Stretching zero-point energy of 2,5-dihydroselenophene

Consider the 6 bonds to hydrogen of 2,5-dihydroselenophene (SMILES C1=CC[Se]C1), leaving out all other motion: 1, 2, 3 and 4 are C–H (1.102 Å, a = 1.98 Å⁻¹); 5 and 6 are C–H (1.096 Å, a = 1.92 Å⁻¹). With Δrᵢ a bond's extension and aᵢ its Morse parameter, let xᵢ = aᵢΔrᵢ ∈ ℝ, pᵢ = −i∂/∂xᵢ and yᵢ = 1 − exp(−xᵢ). Wilson's kinetic matrix and B3LYP/def2-SVP force constants, rounded and without couplings under 0.4%, give symmetric matrices g and f. In cm⁻¹, H = p·gp + y·fy, with

p·gp = 71.1(p₁² + p₂² + p₃² + p₄²) + 66.8(p₅² + p₆²) − 3.3(p₁p₂ + p₃p₄),
y·fy = 33300(y₁² + y₂² + y₃² + y₄²) + 37600(y₅² + y₆²) + 670(y₁y₂ + y₃y₄).

Bound its lowest eigenvalue E. All claims are about this model, not about experiment.

Bounds, including any figure marked "at least", are rounded outwards (lower ones down, upper ones up); within lower bounds, ε and d·η/2 are rounded up, and the bonds' energies down. The percentages below come from the printed numbers.

Uncoupled, each bond would be a Morse oscillator with energy √(gᵢᵢfᵢᵢ) − gᵢᵢ/4, in all 4·1520.9355 + 2·1568.1281 = 9219.9982. Since |2gᵢⱼpᵢpⱼ| ≤ ε(gᵢᵢpᵢ² + gⱼⱼpⱼ²) for ε = |gᵢⱼ|/√(gᵢᵢgⱼⱼ), and likewise for f, paying for the cross terms leaves the shares (0.976, 0.976, 0.976, 0.976, 1, 1) of the gᵢᵢ and (0.989, 0.989, 0.989, 0.989, 1, 1) of the fᵢᵢ. So E ≥ 4·1494.4 + 2·1568.12 = 9113.84, and with one quantum in bond 1 the next level is at least 11998.55.

Completing a square with any vector field F(x) gives p·gp ≥ div F − F·g⁻¹F. Take F = N(y − η) for a matrix N with diagonal d, so that div F = Σdᵢ(1 − yᵢ), and put η = f⁻¹d/2. What remains is a quadratic form, and

E ≥ tr N − d·η/2 whenever f − Nᵀg⁻¹N ⪰ 0.

For N = diag(1528.3, 1528.3, 1528.3, 1528.3, 1584.8, 1584.8) that matrix has the pivots 431, 7.17, 431, 7.17, 1.33, 1.33, and E ≥ 9282.8 − 102.85. The choice N = √(gf) makes the matrix vanish. Its trace is half the sum of the harmonic frequencies 3056.8, 3056.8, 3097.2, 3097.2, 3169.7, 3169.7, which before their rounding is at least 9323.6466. It has d = (1538.50, 1538.50, 1538.50, 1538.50, 1584.83, 1584.83) and η = (0.0229, 0.0229, 0.0229, 0.0229, 0.0211, 0.0211), whose unrounded values give d·η/2 ≤ 103.7724.

From above, take the product of exp(−bᵢ(1 − mᵢ)xᵢ + bᵢyᵢ), with b = (21.64, 21.64, 21.64, 21.64, 23.72, 23.72) and means ⟨y⟩ = m = (0.0229, 0.0229, 0.0229, 0.0229, 0.0211, 0.0211). Its energy is 4557.803 (kinetic) + 4558.870 (variances) + 104.034 (m·fm). Ritz's method multiplies it by polynomials in y. Each distance below is to the best opposite bound, 9219.880824 or 9219.880826, relative to the anharmonic correction 103.7724.

method | bound | distance | time
N diagonal | ≥ 9179.95 | 38% | 30 ms
N on bonds that meet (10 entries) | ≥ 9219.8742 | 0.0064% | 20 ms
N full (36 entries) | ≥ 9219.8742 | 0.0064% | 2 ms
degree 0 (1 function) | ≤ 9220.71 | 0.80% | 30 ms
degree 2 (28 functions) | ≤ 9219.894 | 0.013% | 30 ms
degree 4 (210 functions) | ≤ 9219.880839 | 1.4×10⁻⁵% | 60 ms
degree 6 (924 functions) | ≤ 9219.880826 | 1.9×10⁻⁶% | 50 ms

Temple's inequality, with the variance 0.001118 at degree 6 and the next level's bound 11998.55, gives E ≥ 9219.880824. That beats the full N. So 9219.880824 ≤ E ≤ 9219.880826 for 2,5-dihydroselenophene, and the uncoupled value is too high by at least 0.11.

Forcing some entries of N to zero, and maximizing its trace again, shows what the 5 kinds of pair with the largest |NᵢⱼNⱼᵢ| are worth; the loss is the fall in the lower bound. Couplings are relative to the geometric mean of the diagonal, and the correlation of the y's is the Ritz state's.

pairs | bonds | in g | in f | correlation | loss
(1,2) (3,4) | C–H, C–H | −0.023 | 0.010 | −0.017 | 40
(1,3) (2,4) | C–H, C–H | 0 | 0 | −1×10⁻¹¹ | <0.3
(1,4) (2,3) | C–H, C–H | 0 | 0 | −1×10⁻¹¹ | <0.3
(1,5) (2,5) (3,6) (4,6) | C–H, C–H | 0 | 0 | 0.000 | <0.3
(1,6) (2,6) (3,5) (4,5) | C–H, C–H | 0 | 0 | 0.000 | <0.3

For other masses, recalculate the full N, and the Ritz value at degree 6 with b and m adapted to the new g. A deuteron on bond 1 makes g₁₁ = 38.34 and 8819.0421 ≤ E ≤ 8819.0493. A deuteron on bond 5 makes g₅₅ = 35.99 and 8806.0302 ≤ E ≤ 8806.0369. In this model deuterium therefore prefers bond 5 (C–H), by at least 13 cm⁻¹.

Gaps and ratios use the printed bounds unless stated. Intermediate decimals and uncertified values are each rounded from full precision. The final lower bound is from Temple's inequality.